The spectral gap from a supersymmetric partner

(a) On the line let W = x³/2 − (1/2)x|x| + x/4 and H₋ = −d²/dx² + W² − W′. Its gap Δ is the slowest relaxation rate of the diffusion dX = −2W(X)dt + √2·dB. Bound Δ.
(b) As in (a), with W = x³/2 − (1/2)x|x| + x.
(c) As in (a), with W = x³/2 − (1/2)x|x| + 3x.

Bounds are rounded outwards (lower ones down, upper ones up). Percentages come from the rounded numbers as printed.

(a) With Q = d/dx + W, H₋ = Q†Q annihilates the normalizable exp(−∫W). QQ† has the same spectrum without that zero, so Δ is the lowest level of H = QQ† = −d²/dx² + V, with V = W² + W′. V and its ground state are even, so only x > 0 is written. For x > 0, V = x⁶/4 − x⁵/2 + x⁴/2 − x³/4 + 25x²/16 − x + 1/4.

As H = H₋ + 2W′ and
  2W′ − 1/6 = 3x² − 2x + 1/3 = 3(x − 1/3)² ≥ 0
the Bakry–Émery bound is Δ ≥ 1/6 > 0.166.

For real w(x), integrating ‖ψ′ + wψ‖² by parts gives H = A†A + U, with A = d/dx + w and U = V + w′ − w² (w(0) = 0 leaves no boundary term). As A†A ≥ 0, Δ ≥ inf U, and a number lies under U if the difference can be written with no negative term.

With w = ax, U = x⁶/4 − x⁵/2 + x⁴/2 − x³/4 + (25/16 − a²)x² − x + a + 1/4, and inf U is largest near a = 0.931. For w = x,
  w′ = 1 and w² = x²
  U = x⁶/4 − x⁵/2 + x⁴/2 − x³/4 + 9x²/16 − x + 5/4
  U − 23/30 = x(x − 1)²(x³/4 + x/4 + 1/4) + (13/16)(x − 10/13)² + 1/390 ≥ 0
so Δ ≥ 23/30 > 0.766.

No orthogonality is needed for an upper bound on the partner. The state ψ = e^(−a²x²/2) has ⟨xⁿ⁺²⟩/⟨xⁿ⟩ = (n + 1)/(2a²) and ⟨x⟩ = 1/(√π·a), and kinetic energy a²/2. So ⟨H⟩ = a²/2 + 15/(32a⁶) − 1/(√π·a⁵) + 3/(8a⁴) − 1/(4√π·a³) + 25/(32a²) − 1/(√π·a) + 1/4, which has a minimum near a = 1.11, and a = 7/6 gives Δ ≤ 49/72 + 21870/117649 − 7776/(16807√π) + 486/2401 − 54/(343√π) + 225/392 − 6/(7√π) + 1/4 < 1.060.

So 0.766 ≤ Δ ≤ 1.060, a gap of 29% of Δ itself. Numerically (uncertified) Δ ≈ 1.0293. On the same scale the lower bounds 0.166 and 0.766 miss it by 84% and 26%, and the upper by 3.0%.

(b) For x > 0, V = x⁶/4 − x⁵/2 + 5x⁴/4 − x³ + 5x²/2 − x + 1.

As H = H₋ + 2W′ and
  2W′ − 5/3 = 3x² − 2x + 1/3 = 3(x − 1/3)² ≥ 0
the Bakry–Émery bound is Δ ≥ 5/3 > 1.666.

With w = ax, U = x⁶/4 − x⁵/2 + 5x⁴/4 − x³ + (5/2 − a²)x² − x + a + 1, and inf U is largest near a = 1.25. For w = 4x/3,
  w′ = 4/3 and w² = 16x²/9
  U = x⁶/4 − x⁵/2 + 5x⁴/4 − x³ + 13x²/18 − x + 7/3
  U − 15/8 = (1/4)x⁴(x − 1)² + (x − 2/3)²(x² + x/3 + 17/162) + (50/81)(x − 49/60)² ≥ 0
so Δ ≥ 15/8 = 1.875.

With w = bx² + ax, U = x⁶/4 − x⁵/2 + (5/4 − b²)x⁴ − (2ab + 1)x³ + (5/2 − a²)x² + (2b − 1)x + a + 1, and inf U is largest near a = 1.13 and b = 0.369. For w = 2x²/5 + 28x/25,
  w′ = 4x/5 + 28/25 and w² = 4x⁴/25 + 112x³/125 + 784x²/625
  U = x⁶/4 − x⁵/2 + 109x⁴/100 − 237x³/125 + 1557x²/1250 − x/5 + 53/25
  U − 527/250 = (1/4)x⁴(x − 1)² + (21/25)(x² − 79x/70 + 1/10)² + (27/3500)(x − 91/135)² + 8/84375 ≥ 0
so Δ ≥ 527/250 = 2.108.

The state ψ = e^(−a²x²/2) has ⟨xⁿ⁺²⟩/⟨xⁿ⟩ = (n + 1)/(2a²) and ⟨x⟩ = 1/(√π·a), and kinetic energy a²/2. So ⟨H⟩ = a²/2 + 15/(32a⁶) − 1/(√π·a⁵) + 15/(16a⁴) − 1/(√π·a³) + 5/(4a²) − 1/(√π·a) + 1, which has a minimum near a = 1.26, and a = 5/4 gives Δ ≤ 25/32 + 384/3125 − 1024/(3125√π) + 48/125 − 64/(125√π) + 4/5 − 4/(5√π) + 1 < 2.164.

So 2.108 ≤ Δ ≤ 2.164, a gap of 2.6% of Δ itself. Numerically (uncertified) Δ ≈ 2.1466. On the same scale the lower bounds 1.666, 1.875 and 2.108 miss it by 22%, 13% and 1.8%, and the upper by 0.81%.

(c) For x > 0, V = x⁶/4 − x⁵/2 + 13x⁴/4 − 3x³ + 21x²/2 − x + 3.

As H = H₋ + 2W′ and
  2W′ − 17/3 = 3x² − 2x + 1/3 = 3(x − 1/3)² ≥ 0
the Bakry–Émery bound is Δ ≥ 17/3 > 5.6666.

With w = ax, U = x⁶/4 − x⁵/2 + 13x⁴/4 − 3x³ + (21/2 − a²)x² − x + a + 3, and inf U is largest near a = 2.91. For w = 23x/8,
  w′ = 23/8 and w² = 529x²/64
  U = x⁶/4 − x⁵/2 + 13x⁴/4 − 3x³ + 143x²/64 − x + 47/8
  U − 57/10 = (1/4)x⁴(x − 1)² + 3x²(x − 1/2)² + (95/64)(x − 32/95)² + 1/152 ≥ 0
so Δ ≥ 57/10 = 5.7.

With w = bx² + ax, U = x⁶/4 − x⁵/2 + (13/4 − b²)x⁴ − (2ab + 3)x³ + (21/2 − a²)x² + (2b − 1)x + a + 3, and inf U is largest near a = 2.85 and b = 0.290. For w = 23x²/80 + 57x/20,
  w′ = 23x/40 + 57/20 and w² = 529x⁴/6400 + 1311x³/800 + 3249x²/400
  U = x⁶/4 − x⁵/2 + 20271x⁴/6400 − 3711x³/800 + 951x²/400 − 17x/40 + 117/20
  U − 233/40 = (x − 2/3)²[(1/4)x²(x − 1/3)² + (441/160)(x − 1/7)² + 2879x²/57600] + 13x³/8640 + 101x²/8640 ≥ 0
so Δ ≥ 233/40 = 5.825.

The state ψ = e^(−a²x²/2) has ⟨xⁿ⁺²⟩/⟨xⁿ⟩ = (n + 1)/(2a²) and ⟨x⟩ = 1/(√π·a), and kinetic energy a²/2. So ⟨H⟩ = a²/2 + 15/(32a⁶) − 1/(√π·a⁵) + 39/(16a⁴) − 3/(√π·a³) + 21/(4a²) − 1/(√π·a) + 3, which has a minimum near a = 1.76, and a = 7/4 gives Δ ≤ 49/32 + 1920/117649 − 1024/(16807√π) + 624/2401 − 192/(343√π) + 12/7 − 4/(7√π) + 3 < 5.8492.

So 5.8250 ≤ Δ ≤ 5.8492, a gap of 0.41% of Δ itself. Numerically (uncertified) Δ ≈ 5.84651. On the same scale the lower bounds 5.6666, 5.7000 and 5.8250 miss it by 3.1%, 2.5% and 0.37%, and the upper by 0.046%.